Which excitation classes a density-matrix bound needs: cyclic P₃H₃ with P1–P3 and P2–P3 at 2.9 Å, (6e, 6o)

The model geometry is Cs, with these bond lengths in Å: P1–P2 2.24; P1–P3, P2–P3 2.22; P1–H1, P2–H2 1.43; P3–H3 1.43. Angles: H3–P3–P1 93°, H1–P1–P3 93°. Dihedrals: P2–P3–P1–H1 −96°, H3–P3–P1–P2 about −92°. From there P1–P3 and P2–P3 are set to 2.9 Å, with the other exactly given coordinates fixed. H is the Coulomb Hamiltonian of 6 electrons in the 6 natural orbitals of a ¹A′ CASSCF/cc-pVDZ solution, with 21 inner orbitals (13 a′, 8 a″) kept full. This finite model is defined by its integrals in double precision, and its lower bounds say nothing about the continuum.

Orbitals (Cs labels; main atomic weights):
1 (a′): σ(P1–P2); P1/P2 3p 96%
2 (a′): σ(P2–P3, P1–P3); P1/P2 3p 60%, P3 3p 38%
3 (a″): σ(P2–P3, P1–P3); P3 3p 63%, P1/P2 3p 36%
4 (a″): σ*(P2–P3, P1–P3); P1/P2 3p 64%, P3 3p 36%
5 (a′): σ*(P2–P3, P1–P3); P3 3p 61%, P1/P2 3p 36%
6 (a″): σ*(P1–P2); P1/P2 3p 85%, P1/P2 3s 12%

The determinant Φ with occupations |222000⟩ lies at −1023.8610 hartree. E is H's lowest singlet eigenvalue, in millihartree (mEh) from there, and −E will be called the correlation energy. If operators are sorted by whether each index is filled or empty in Φ, which classes tighten the lower bound?

Energy bounds are rounded outwards (lower ones down, upper ones up). The gaps and percentages that follow come from the printed numbers.

⟨H⟩ is linear in the one- and two-electron density matrices (the moments), so its minimum under conditions that every state obeys is a lower bound, here certified in interval arithmetic. The minimizing moments are called the optimum. With annihilators a, occupations n = a†a and their total N, ⟨B†B⟩ ≥ 0 for any linear combination B of monomials aa (D), a†a† (Q) or a†a (G). For aaa (T1) or a†aa (T2), the three-electron terms cancel in ⟨B†B + BB†⟩ ≥ 0. The moments are spin-invariant, and obey the sum rules ⟨X(N − 6)⟩ = ⟨XS_z⟩ = 0 for X = 1 or a†a.

Full CI (92 ¹A′ functions) gives a state Ψ with the leading weights |222000⟩ 0.840, |211110⟩ 0.057, |220200⟩ 0.038, |202020⟩ 0.019, |022002⟩ 0.0092, |112101⟩ 0.0082 and occupations 1.965, 1.862, 1.832, 0.177, 0.129, 0.035. Ψ proves E ≤ −90.044 and is numerically exact, so a lower bound's gap to that is its own slack. DQG gives E ≥ −98.68 in 0.04 s, a gap of 8.636 mEh, or 9.6% of the correlation energy.

Write o for an annihilator on the filled orbitals 1, 2 and 3, and v for one on the empty 4, 5 and 6. The column Φ has ⟨B†B⟩, or ⟨B†B + BB†⟩, in Φ for a monomial B on distinct spin orbitals. Moments are uncertified. Barring one class of monomials from the B of DQG gives:
class | monomials | Φ | E ≥ without it | factor on the gap
oo (D) | C(6,2) = 15 | 1 | −100.69 | ×1.23
ov (D) | 6×6 = 36 | 0 | −99.49 | ×1.09
vv (D) | C(6,2) = 15 | 0 | −100.71 | ×1.24
o†o† (Q) | C(6,2) = 15 | 0 | −100.87 | ×1.25
o†v† (Q) | 6×6 = 36 | 0 | −99.52 | ×1.10
v†v† (Q) | C(6,2) = 15 | 1 | −100.81 | ×1.25
o†o (G) | 6×6 = 36 | 0 | −260.9 | ×19.8
o†v (G) | 6×6 = 36 | 0 | −365 | ×31.8
v†o (G) | 6×6 = 36 | 1 | −358 | ×31.0
v†v (G) | 6×6 = 36 | 0 | −294 | ×23.6

Without vv, the optimum violates D, for example on orbitals 2 [σ(P2–P3, P1–P3)], 5 [σ*(P2–P3, P1–P3)] and 6 [σ*(P1–P2)]. Take B₁ = a₂↓a₂↑, B₂ = a₅↓a₅↑ and B₃ = a₆↓a₆↑.
rounded mean of | Ψ | optimum
B₁†B₁ = n₂↑n₂↓ | 0.897 | 0.905
B₂†B₂ = n₅↑n₅↓ | 0.033 | 0.035
B₃†B₃ = n₆↑n₆↓ | 0.012 | 0.014
B₁†B₂ = a†₂↑a†₂↓a₅↓a₅↑ | −0.143 | −0.181
B₁†B₃ = a†₂↑a†₂↓a₆↓a₆↑ | −0.011 | −0.069
B₂†B₃ = a†₅↑a†₅↓a₆↓a₆↑ | 0.003 | −0.012
For B = B₁ + 3B₂ + 2B₃, the last column gives ⟨B†B⟩ = 0.905 + 9×0.035 + 4×0.014 − 6×0.181 − 4×0.069 − 12×0.012 = −0.230, against 0.376 in Ψ.

Without o†o†, the optimum violates Q, for example on orbitals 2 [σ(P2–P3, P1–P3)] and 5 [σ*(P2–P3, P1–P3)]. Take B₁ = a†₅↑a†₅↓ and B₂ = a†₂↑a†₂↓.
rounded mean of | Ψ | optimum
B₁†B₁ = (1−n₅↑)(1−n₅↓) = 1 − n₅↑ − n₅↓ + n₅↑n₅↓ | 0.905 | 0.907
B₂†B₂ = (1−n₂↑)(1−n₂↓) = 1 − n₂↑ − n₂↓ + n₂↑n₂↓ | 0.035 | 0.030
B₁†B₂ = a₅↓a₅↑a†₂↑a†₂↓ = a†₂↑a†₂↓a₅↓a₅↑ | −0.143 | −0.190
In the last column the cross term's size exceeds the Cauchy–Schwarz limit √(0.907×0.030) = 0.165. For B = B₁ + 4B₂, ⟨B†B⟩ = 0.907 + 16×0.030 − 8×0.190 = −0.133, against 0.321 in Ψ.

Without o†v, the optimum violates G, for example on orbitals 2, 3 [σ(P2–P3, P1–P3)] and 4, 5 [σ*(P2–P3, P1–P3)]. Take B₁ = a†₄↓a₃↓, B₂ = a†₃↑a₄↑ and B₃ = a†₂↑a₅↑.
rounded mean of | Ψ | optimum
B₁†B₁ = n₃↓(1−n₄↓) = n₃↓ − n₃↓n₄↓ | 0.895 | 0.749
B₂†B₂ = (1−n₃↑)n₄↑ = n₄↑ − n₃↑n₄↑ | 0.067 | 0.212
B₃†B₃ = (1−n₂↑)n₅↑ = n₅↑ − n₂↑n₅↑ | 0.048 | 0.205
B₁†B₂ = a†₃↓a₄↓a†₃↑a₄↑ = a†₃↑a†₃↓a₄↓a₄↑ | −0.192 | −0.368
B₁†B₃ = a†₃↓a₄↓a†₂↑a₅↑ = −a†₂↑a†₃↓a₅↑a₄↓ | −0.136 | −0.376
B₂†B₃ = a†₄↑a₃↑a†₂↑a₅↑ = −a†₂↑a†₄↑a₅↑a₃↑ | 0.045 | −0.004
For B = B₁ + B₂ + B₃, the last column gives ⟨B†B⟩ = 0.749 + 0.212 + 0.205 − 2×0.368 − 2×0.376 − 2×0.004 = −0.330, against 0.444 in Ψ.

Now add one three-index class to DQG. An eigenvalue is the least value of a condition's mean square over B with coefficients of norm 1, here at the DQG optimum (– if above −10⁻⁵).
class | monomials | Φ | eigenvalue | E ≥ | gap closed
ooo (T1) | C(6,3) = 20 | 1 | – | −98.68 | 0%
oov (T1) | C(6,2)×6 = 90 | 0 | −0.012 | −96.59 | 24%
ovv (T1) | 6×C(6,2) = 90 | 0 | −0.013 | −96.66 | 23%
vvv (T1) | C(6,3) = 20 | 1 | – | −98.68 | 0%
o†oo (T2) | 6×C(6,2) = 90 | 0 | – | −98.68 | 0%
o†ov (T2) | 6×6×6 = 216 | 0 | −0.014 | −96.51 | 25%
o†vv (T2) | 6×C(6,2) = 90 | 1 | – | −98.68 | 0%
v†oo (T2) | 6×C(6,2) = 90 | 1 | – | −98.68 | 0%
v†ov (T2) | 6×6×6 = 216 | 0 | −0.015 | −96.40 | 26%
v†vv (T2) | 6×C(6,2) = 90 | 0 | −0.00013 | −98.68 | 0%

Within v†ov, the DQG optimum violates T2, for example on orbitals 2, 3 [σ(P2–P3, P1–P3)] and 4, 5 [σ*(P2–P3, P1–P3)]. Take B₁ = a†₄↓a₅↑a₃↑ and B₂ = a†₄↓a₄↑a₂↑ (braces are anticommutators).
rounded mean of | Ψ | DQG
{B₁†, B₁} = n₃↑(1−n₄↓)n₅↑ + (1−n₃↑)n₄↓(1−n₅↑) = n₄↓ − n₃↑n₄↓ + n₃↑n₅↑ − n₄↓n₅↑ | 0.059 | 0.080
{B₂†, B₂} = n₂↑n₄↑(1−n₄↓) + (1−n₂↑)(1−n₄↑)n₄↓ | 0.038 | 0.026
{B₁†, B₂} = [(1−n₄↓) + n₄↓]a†₃↑a†₅↑a₄↑a₂↑ = a†₃↑a†₅↑a₄↑a₂↑ | −0.045 | −0.051
In the last column the cross term's size exceeds the Cauchy–Schwarz limit √(0.080×0.026) = 0.046. For B = B₁ + 2B₂, ⟨B†B + BB†⟩ = 0.080 + 4×0.026 − 4×0.051 = −0.020, against 0.031 in Ψ. Alone, this 2×2 block gives E ≥ −98.56, closing 1.4% of the gap.

Two classes in the same B also bring their cross terms. The best six of the 21 pairs within T1 or T2:
pair | their separate shares | E ≥ | gap closed
o†ov with v†ov | 25% and 26% | −94.43 | 49%
oov with ovv | 24% and 23% | −94.45 | 49%
o†vv with v†ov | 0% and 26% | −95.07 | 42%
o†ov with v†oo | 25% and 0% | −95.17 | 41%
o†oo with v†ov | 0% and 26% | −95.28 | 39%
o†ov with v†vv | 25% and 0% | −95.35 | 39%

Across o†ov and v†ov, the DQG optimum violates T2, for example on orbitals 2, 3 [σ(P2–P3, P1–P3)] and 4, 5 [σ*(P2–P3, P1–P3)]. Take B₁ = a†₂↓a₅↑a₃↑, B₂ = a†₅↓a₅↑a₃↑, B₃ = a†₃↓a₅↑a₂↑ and B₄ = a†₄↓a₅↑a₂↑.
rounded mean of | Ψ | DQG
{B₁†, B₁} = (1−n₂↓)n₃↑n₅↑ + n₂↓(1−n₃↑)(1−n₅↑) = n₂↓ − n₂↓n₃↑ − n₂↓n₅↑ + n₃↑n₅↑ | 0.0585 | 0.0778
{B₂†, B₂} = n₃↑n₅↑(1−n₅↓) + (1−n₃↑)(1−n₅↑)n₅↓ | 0.0379 | 0.0320
{B₃†, B₃} = n₂↑(1−n₃↓)n₅↑ + (1−n₂↑)n₃↓(1−n₅↑) | 0.0187 | 0.0078
{B₄†, B₄} = n₂↑(1−n₄↓)n₅↑ + (1−n₂↑)n₄↓(1−n₅↑) | 0.0159 | 0.0049
{B₁†, B₂} = −[n₃↑n₅↑ − (1−n₃↑)(1−n₅↑)]a†₅↓a₂↓ = (1 − n₃↑ − n₅↑)a†₅↓a₂↓ | −0.0084 | −0.0135
{B₁†, B₃} = −[n₅↑ + (1−n₅↑)]a†₃↑a†₃↓a₂↓a₂↑ = −a†₃↑a†₃↓a₂↓a₂↑ | −0.0280 | −0.0226
{B₁†, B₄} = −[n₅↑ + (1−n₅↑)]a†₃↑a†₄↓a₂↓a₂↑ = −a†₃↑a†₄↓a₂↓a₂↑ | −0.0021 | 0.0008
{B₂†, B₃} = −[n₅↑ + (1−n₅↑)]a†₃↑a†₃↓a₅↓a₂↑ = −a†₃↑a†₃↓a₅↓a₂↑ | 0.0018 | −0.0025
{B₂†, B₄} = −[n₅↑ + (1−n₅↑)]a†₃↑a†₄↓a₅↓a₂↑ = −a†₃↑a†₄↓a₅↓a₂↑ | 0.0227 | 0.0136
{B₃†, B₄} = −[n₂↑n₅↑ − (1−n₂↑)(1−n₅↑)]a†₄↓a₃↓ = (1 − n₂↑ − n₅↑)a†₄↓a₃↓ | 0.0003 | 0.0014
For B = B₁ + B₂ + 2B₃ − 2B₄, the last column gives ⟨B†B + BB†⟩ = 0.0778 + 0.0320 + 4×0.0078 + 4×0.0049 − 2×0.0135 − 4×0.0226 − 4×0.0008 − 4×0.0025 − 4×0.0136 − 8×0.0014 = −0.0356, against 0.0284 in Ψ. Alone, this 4×4 block gives E ≥ −98.61, closing 0.8% of the gap.

Across oov and ovv, the DQG optimum violates T1, for example on orbitals 2, 3 [σ(P2–P3, P1–P3)] and 4, 5 [σ*(P2–P3, P1–P3)]. Take B₁ = a₅↓a₅↑a₃↑, B₂ = a₅↑a₄↑a₂↓ and B₃ = a₅↓a₃↑a₂↑, with {B₂†, B₃} = 0.
rounded mean of | Ψ | DQG
{B₁†, B₁} = n₃↑n₅↑n₅↓ + (1−n₃↑)(1−n₅↑)(1−n₅↓) = 1 − n₃↑ − n₅↑ − n₅↓ + n₃↑n₅↑ + n₃↑n₅↓ + n₅↑n₅↓ | 0.0582 | 0.0767
{B₂†, B₂} = n₂↓n₄↑n₅↑ + (1−n₂↓)(1−n₄↑)(1−n₅↑) | 0.0082 | 0.0061
{B₃†, B₃} = n₂↑n₃↑n₅↓ + (1−n₂↑)(1−n₃↑)(1−n₅↓) | 0.0055 | 0.0031
{B₁†, B₂} = −[n₅↑ + (1−n₅↑)]a†₃↑a†₅↓a₄↑a₂↓ = −a†₃↑a†₅↓a₄↑a₂↓ | 0.0134 | 0.0231
{B₁†, B₃} = −[n₃↑n₅↓ − (1−n₃↑)(1−n₅↓)]a†₅↑a₂↑ = (1 − n₃↑ − n₅↓)a†₅↑a₂↑ | −0.0059 | −0.0111
For B = B₁ − 3B₂ + 2B₃, the last column gives ⟨B†B + BB†⟩ = 0.0767 + 9×0.0061 + 4×0.0031 − 6×0.0231 − 4×0.0111 = −0.0390, against 0.0500 in Ψ. Alone, this 3×3 block gives E ≥ −98.65, closing 0.3% of the gap.

From the best pair, classes are added according to the eigenvalue that they expose at the last optimum.
added | eigenvalue | spin-adapted operators | E ≥ | gap over −E | DQG gap closed | seconds
o†ov, v†ov | −0.017 | 162 | −94.43 | 4.9% | 49% | 0.1
v†oo | −0.0083 | 198 | −93.16 | 3.5% | 64% | 0.2
v†vv | −0.0034 | 234 | −92.017 | 2.2% | 77% | 0.2
o†oo | −0.0011 | 270 | −91.533 | 1.7% | 83% | 0.3
o†vv | −0.00095 | 306 | −90.980 | 1.0% | 89% | 0.3
ooo, oov, ovv, vvv | not calculated | 396 | −90.977 | 1.0% | 89% | 0.4

With 41% of the operators, o†ov and v†ov bring 55% of what all of T1 and T2 bring.